Diamagnetism and the Landau bound combined

(a) A particle in the plane has H = Π² + V, where Π = p − A and ħ = 2m = 1. The field curl A is B = 6r, and V = r⁴/2. Enclose its lowest energy E₀ over all angular momenta.
(b) As in (a), with V = 3r⁴.

Bounds are rounded outwards (lower ones down, upper ones up). Gaps and percentages come from the rounded numbers as printed.

(a) As [Π₁, Π₂] = iB, Π² − B is a square. By the diamagnetic inequality also Π² ≥ div W − W² for any radial field W, with div W = W′ + W/r. Mixing them in shares θ and 1 − θ gives H ≥ U = V + θB + (1 − θ)(div W − W²).

θ = 1 has U = r⁴/2 + 6r, and so E₀ ≥ 0.

θ = 0 with W = r²/6 + r has
  U = r⁴/2 + (−r⁴/36 − r³/3 − r² + r/2 + 2) = 17r⁴/36 − r³/3 − r² + r/2 + 2
  U − 31/20 = 17r⁴/36 − r³/3 − r² + r/2 + 9/20 = r(r − 6/5)²(17r/36 + 4/5) + (6/25)(r − 163/120)² + 431/60000 ≥ 0
so E₀ ≥ 31/20 = 1.55.

θ = 2/3 with W = 3r + 1/4 has
  U = r⁴/2 + (2/3)·6r + (1/3)(−9r² − 3r/2 + 95/16 + 1/(4r)) = r⁴/2 − 3r² + 7r/2 + 95/48 + 1/(12r)
  r(U − 23/8) = r⁵/2 − 3r³ + 7r²/2 − 43r/48 + 1/12 = (r − 1/6)²[(1/2)r(r − 3/2)² + (5/3)(r − 49/40)² + 71/8640] + 59r/2592 + 53/3888 ≥ 0
so E₀ ≥ 23/8 > 2.87.

Upper bound. Take A azimuthal, of size 2r². Radial states see the potential 9r⁴/2. The state ψ = e^(−ar²/2) has ⟨rⁿ⁺²⟩/⟨rⁿ⟩ = (n + 2)/(2a), and kinetic energy a. So ⟨H⟩ = a + 9/a², which has a minimum near a = 2.62, and a = 5/2 gives E₀ ≤ 5/2 + 36/25 = 197/50 = 3.94.

So 2.87 ≤ E₀ ≤ 3.94, a gap of 29% of ⟨Π²⟩ (3.73). Numerically (uncertified) E₀ ≈ 3.871. On the same scale the lower bounds 0.00, 1.55 and 2.87 miss it by 104%, 62% and 27%, and the upper by 1.8%.

(b) θ = 1 has U = 3r⁴ + 6r, and so E₀ ≥ 0.

θ = 0 with W = r²/2 + 3r/2 has
  U = 3r⁴ + (−r⁴/4 − 3r³/2 − 9r²/4 + 3r/2 + 3) = 11r⁴/4 − 3r³/2 − 9r²/4 + 3r/2 + 3
  U − 3 = 11r⁴/4 − 3r³/2 − 9r²/4 + 3r/2 = r(r − 2/3)²(11r/4 + 7/6) + r(r − 23/24)² + 109r/1728 ≥ 0
so E₀ ≥ 3.

θ = 1/2 with W = 3r + 1/10 has
  U = 3r⁴ + (1/2)·6r + (1/2)(−9r² − 3r/5 + 599/100 + 1/(10r)) = 3r⁴ − 9r²/2 + 27r/10 + 599/200 + 1/(20r)
  r(U − 17/5) = 3r⁵ − 9r³/2 + 27r²/10 − 81r/200 + 1/20 = (r − 2/3)²[(r − 1/5)²(3r + 45/16) + 191r²/80 + 69r/160] + 59r³/800 + 161r²/3600 ≥ 0
so E₀ ≥ 17/5 = 3.4.

Upper bound. Take A azimuthal, of size 2r². Radial states see the potential 7r⁴. The state ψ = e^(−ar²/2) has ⟨rⁿ⁺²⟩/⟨rⁿ⟩ = (n + 2)/(2a), and kinetic energy a. So ⟨H⟩ = a + 14/a², which has a minimum near a = 3.04, and a = 3 gives E₀ ≤ 3 + 14/9 = 41/9 < 4.56.

So 3.40 ≤ E₀ ≤ 4.56, a gap of 30% of ⟨Π²⟩ (3.84). Numerically (uncertified) E₀ ≈ 4.485. On the same scale the lower bounds 0.00, 3.00 and 3.40 miss it by 117%, 39% and 28%, and the upper by 2.0%.